Ising model on the 1/5-depleted square lattice, with J₁, J₁′, J₂′, J₃ and J₃′

The infinite 1/5-depleted square lattice consists of the integer points (x, y) with x + 2y not divisible by 5, with metric R² = x² + y². Each site has a spin σ = ±1, and H = Σ J σᵢσⱼ, counting each pair once, with couplings labelled by symmetry class.

class | R² | example | pairs per site
1 | 1 | (1,0) to (2,0) | 1
1′ | 1 | (0,1) to (1,1) | 1/2
2′ | 2 | (1,0) to (2,1), ends share 2 class-1 neighbours | 1/2
3 | 4 | (1,0) to (3,0), a site at its midpoint | 1
3′ | 4 | (−1,0) to (1,0), no site at its midpoint | 1/2

Bound the ground-state energy per site, E₀, for (J₁, J₁′, J₂′, J₃, J₃′) = (4, 1, 1, 1, 1), (12, −9, 6, −8, 7), (3, −2, 3, 2, 3), (12, −11, 12, −10, −4) and (4, 3, 3, 4, −3).

With spatial averages C = ⟨σᵢσⱼ⟩, the energy per site is E = J₁C₁ + (1/2)J₁′C₁′ + (1/2)J₂′C₂′ + J₃C₃ + (1/2)J₃′C₃′. An inequality that holds in every state of a small cluster can be averaged over all the cluster's symmetry images. That makes it a linear constraint on these moments in any configuration, periodic or not. Below, a, b, c, … are the values on a cluster's sites, in order, and brackets give the classes of their pairs. Each step adds a constraint that the last optimum violates, and minimizes E again. The steps were picked from a wider search, with the final certificate known.

For (4, 1, 1, 1, 1), E = 4C₁ + (1/2)C₁′ + (1/2)C₂′ + C₃ + (1/2)C₃′. Term by term, E ≥ −13/2 at the moments (C₁, C₁′, C₂′, C₃, C₃′) = (−1, −1, −1, −1, −1).
On the straight row a (1,0), b (2,0), c (3,0) [ab in class 1; bc in 1′; ac in 3], ⟨(a+b+c)²⟩ = 3 + 2C₁ + 2C₁′ + 2C₃ ≥ 1, as the sum is odd, so L₁ = 1 + C₁ + C₁′ + C₃ ≥ 0. It was −2 at the last optimum; now linear programming gives E ≥ −11/2 at (−1, 1, −1, −1, −1).
On the right triangle a (1,0), b (2,0), c (1,1) [ab, ac in 1; bc in 2′], (a+b+c)² ≥ 1 gives L₂ = 1 + 2C₁ + C₂′ ≥ 0. It was −2; now E ≥ −9/2 at (−1, 1, 1, −1, −1).
On the rectangle a (−1,1), b (−1,0), c (1,0), d (1,1) [cd in 1; ab in 1′; da in 3; bc in 3′], one of a = b, b ≠ c, c ≠ d, d ≠ a must fail. Their failure rates obey (1 − C₁′)/2 + (1 + C₃′)/2 + (1 + C₁)/2 + (1 + C₃)/2 ≥ 1, or L₃ = 2 + C₁ − C₁′ + C₃ + C₃′ ≥ 0. It was −2; now E ≥ −4 at (−1, 0, 1, 0, −1).
The certificate is E + 4 = (3/4)L₁ + (1/2)L₂ + (1/4)L₃ + 2(1 + C₁) + (1/4)(1 + C₃′), in which no term is negative. From above, a search of periodic cells suggests σ = −1 only where 2x − y ≡ 1, 4, 7, 8 mod 10 (8-site cell). Per cell 8 of 8, 2 of 4, 0 of 4, 4 of 8 and 4 of 4 pairs are antiparallel, which matches the optimum, so E₀ = −4.
Relative to the ordering energy (a uniformly random configuration’s energy minus this one’s), 4, the gap went 63%, 38%, 13%, 0, and dropping one constraint reopens it to 38% (L₁), 25% (L₂) or 13% (L₃). For general couplings the multipliers are (J₁′ + 2J₃)/4 on L₁, J₂′/2 on L₂, (2J₃ − J₁′)/4 on L₃, J₁ − J₂′ − J₃ on (1 + C₁) and (J₁′ − 2J₃ + 2J₃′)/4 on (1 + C₃′). Varying J₁′ alone, the proof holds for 0 ≤ J₁′ ≤ 2. Below 0 the structure is beaten by σ = −1 only where 2x − y ≡ 2, 3 mod 5 (4-site cell), with moments (−1, 1, 1, −1, 1).

For (12, −9, 6, −8, 7), E = 12C₁ − (9/2)C₁′ + 3C₂′ − 8C₃ + (7/2)C₃′. With L₁ to L₃, E ≥ −25 at (−1, 1, 1, 1, −1).
On the sites of L₁, (a+b−c)² ≥ 1 gives L₄ = 1 + C₁ − C₁′ − C₃ ≥ 0. It was −2; now E ≥ −16 at (−1, −1, 1, 1, −1).
On the rectangle a (−1,1), b (1,1), c (1,0), d (−1,0) [bc in 1; da in 1′; ab in 3; cd in 3′], one of a = b, b ≠ c, c ≠ d, d ≠ a must fail. Their failure rates obey (1 − C₃)/2 + (1 + C₁)/2 + (1 + C₃′)/2 + (1 + C₁′)/2 ≥ 1, or L₅ = 2 + C₁ + C₁′ − C₃ + C₃′ ≥ 0. It was −2; now E ≥ −29/2 at (0, 0, −1, 1, −1).
On a (−1,2), b (−1,0), c (1,0), d (2,1), e (0,1) [cd, ea in 2′; ab, de in 3; bc in 3′], one of a = b, b ≠ c, c ≠ d, d = e, e ≠ a must fail. Their failure rates obey 2(1 − C₃)/2 + (1 + C₃′)/2 + 2(1 + C₂′)/2 ≥ 1, or L₆ = 3 + 2C₂′ − 2C₃ + C₃′ ≥ 0. It was −2; now E ≥ −83/6 at (−1/3, 0, −1/3, 2/3, −1).
On a (1,0), b (2,0), c (0,1), d (1,1), e (2,1), f (0,2), g (2,2), add these lines, whose means follow the arrows:
  2(ab + ad + be + cf + de) → 10C₁
  −2cd → −2C₁′
  2(ae + bd) → 4C₂′
  −2(bg + ce) → −4C₃
  3fg → 3C₃′
  df + dg − 2ac → 0, in a further class 2, with R² = 2
Over 2⁷ states the least sum is −9, so L₇ = 9 + 10C₁ − 2C₁′ + 4C₂′ − 4C₃ + 3C₃′ ≥ 0. It was −4/3; now E ≥ −129/10 at (−1/5, 0, −1/5, 4/5, −1).
The certificate is E + 129/10 = (81/20)L₄ + (19/20)L₅ + (1/10)L₆ + (7/10)L₇ + (7/20)(1 + C₃′). Take σ = −1 only where 12x − y ≡ 1, 2, 3, 4, 7, 9, 16, 18, 21, 23, 26, 28 mod 30 (24-site cell). Per cell 16 of 24, 6 of 12, 6 of 12, 4 of 24 and 12 of 12 pairs are antiparallel, and the moments are (−1/3, 0, 0, 2/3, −1), so −129/10 ≤ E₀ ≤ −77/6. The gap, (1/10)·(2/3) = 1/15, comes from L₆ = 2/3. The search did not close it.
Relative to the ordering energy, 77/6, the gap went 95%, 25%, 13%, 7.8%, 0.52%, and dropping one constraint widens it to 40% (L₄), 10% (L₅), 1.3% (L₆) or 7.8% (L₇). The simpler choice of σ = −1 only where 2x − y ≡ 1, 4, 7, 8 mod 10 (8-site cell) has moments (−1, 0, 1, 0, −1), so the certificate's nonzero term is L₆ = 4, and it lies (1/10)·4 = 2/5 above the lower bound.

For (3, −2, 3, 2, 3), E = 3C₁ − C₁′ + (3/2)C₂′ + 2C₃ + (3/2)C₃′. With L₁ to L₇, E ≥ −5 at (0, 0, −1, −1, −1).
On a (0,1), b (−1,2), c (−1,0), d (1,0), e (2,1) [ab, de in 2′; bc, ea in 3; cd in 3′], one of a ≠ b, b ≠ c, c ≠ d, d ≠ e, e ≠ a must fail. Their failure rates obey 2(1 + C₂′)/2 + 2(1 + C₃)/2 + (1 + C₃′)/2 ≥ 1, or L₈ = 3 + 2C₂′ + 2C₃ + C₃′ ≥ 0. It was −2; now E ≥ −13/3 at (−1/3, 1/3, −1/3, −1, −1/3).
On a (0,−1), b (1,−1), c (−1,0), d (1,0), e (−1,1), f (0,1), g (1,1), k (2,1), add:
  ab + dg → 2C₁
  −(ce + fg) → −2C₁′
  4dk → 4C₂′
  4fk + bg + eg → 6C₃
  af + cd → 2C₃′
  3df − (ac + ad + cf) → 0, in class 2
Over 2⁸ states the least sum is −8, so L₉ = 4 + C₁ − C₁′ + 2C₂′ + 3C₃ + C₃′ ≥ 0. It was −2/3, but (−1/3, 0, −1/3, −2/3, −1) still reaches −13/3.
On the sites of L₇, add:
  2(ab + ad + be + cf + de) → 10C₁
  2cd → 2C₁′
  2(ae + bd) → 4C₂′
  2(bg + ce) → 4C₃
  3fg → 3C₃′
  2ac − (df + dg) → 0, in class 2
Over 2⁷ states the least sum is −9, so L₁₀ = 9 + 10C₁ + 2C₁′ + 4C₂′ + 4C₃ + 3C₃′ ≥ 0. It was −4/3; now E ≥ −17/4 at (−1/4, 1/4, −1/2, −1/2, −1).
The certificate is E + 17/4 = (5/8)L₂ + L₃ + (3/16)L₈ + (1/8)L₉ + (1/16)L₁₀. Take σ = −1 only where 4x + 3y ≡ 1, 2, 3, 4, 7, 12, 14, 16, 17, 19, 26, 28, 29, 31, 33, 38 mod 40 (32-site cell). Per cell 20 of 32, 6 of 16, 12 of 16, 24 of 32 and 16 of 16 pairs are antiparallel, which matches the optimum, so E₀ = −17/4.
Relative to the ordering energy, 17/4, the gap went 18%, 2.0%, 2.0%, 0, and dropping one constraint reopens it to 8.2% (L₂), 28% (L₃), 2.0% (L₉) or 2.0% (L₁₀). Dropping just L₈ costs nothing. As C₁ = −1/4 + (1/8)L₂ − (5/16)L₈ + (1/8)L₉ + (1/16)L₁₀, any configuration within ε of E₀ has −1/4 − (5/3)ε ≤ C₁ ≤ −1/4 + ε.

For (12, −11, 12, −10, −4), E = 12C₁ − (11/2)C₁′ + 6C₂′ − 10C₃ − 2C₃′. With L₁ to L₁₀, E ≥ −18 at (0, 0, −1, 1, 1).
The certificate is E + 18 = (13/4)L₂ + (11/2)L₄ + (11/4)(1 + C₂′) + (9/2)(1 − C₃) + 2(1 − C₃′). Take σ = −1 only where y ≡ 0 mod 2 (8-site cell). Per cell 4 of 8, 2 of 4, 4 of 4, 0 of 8 and 0 of 4 pairs are antiparallel, which matches the optimum, so E₀ = −18.
Relative to the ordering energy, 18, dropping one constraint reopens the gap to 18% (L₂) or 31% (L₄). For general couplings the multipliers are (2J₁ + J₁′)/4 on L₂, −J₁′/2 on L₄, (2J₂′ − 2J₁ − J₁′)/4 on (1 + C₂′), (J₁′ − 2J₃)/2 on (1 − C₃) and −J₃′/2 on (1 − C₃′). Varying J₂′ alone, the proof holds for J₂′ ≥ 13/2. Below 13/2 the structure is beaten by σ = −1 only where x + y ≡ 0 mod 2 (8-site cell), with moments (−1, −1, 1, 1, 1).

For (4, 3, 3, 4, −3), E = 4C₁ + (3/2)C₁′ + (3/2)C₂′ + 4C₃ − (3/2)C₃′. With L₁ to L₁₀, E ≥ −7 at (0, 0, −1, −1, 1).
The certificate is E + 7 = (3/2)L₁ + (5/4)L₂ + (1/4)(1 + C₂′) + (5/2)(1 + C₃) + (3/2)(1 − C₃′). Take σ = −1 only where 2x − y ≡ 1, 2, 8, 9 mod 10 (8-site cell). Per cell 4 of 8, 2 of 4, 4 of 4, 8 of 8 and 0 of 4 pairs are antiparallel, which matches the optimum, so E₀ = −7.
Relative to the ordering energy, 7, dropping one constraint reopens the gap to 36% (L₁) or 14% (L₂). For general couplings the multipliers are J₁′/2 on L₁, (2J₁ − J₁′)/4 on L₂, (J₁′ + 2J₂′ − 2J₁)/4 on (1 + C₂′), (2J₃ − J₁′)/2 on (1 + C₃) and −J₃′/2 on (1 − C₃′). Varying J₃ alone, the proof holds for J₃ ≥ 3/2.

The searches whose results were kept took 0.4 s.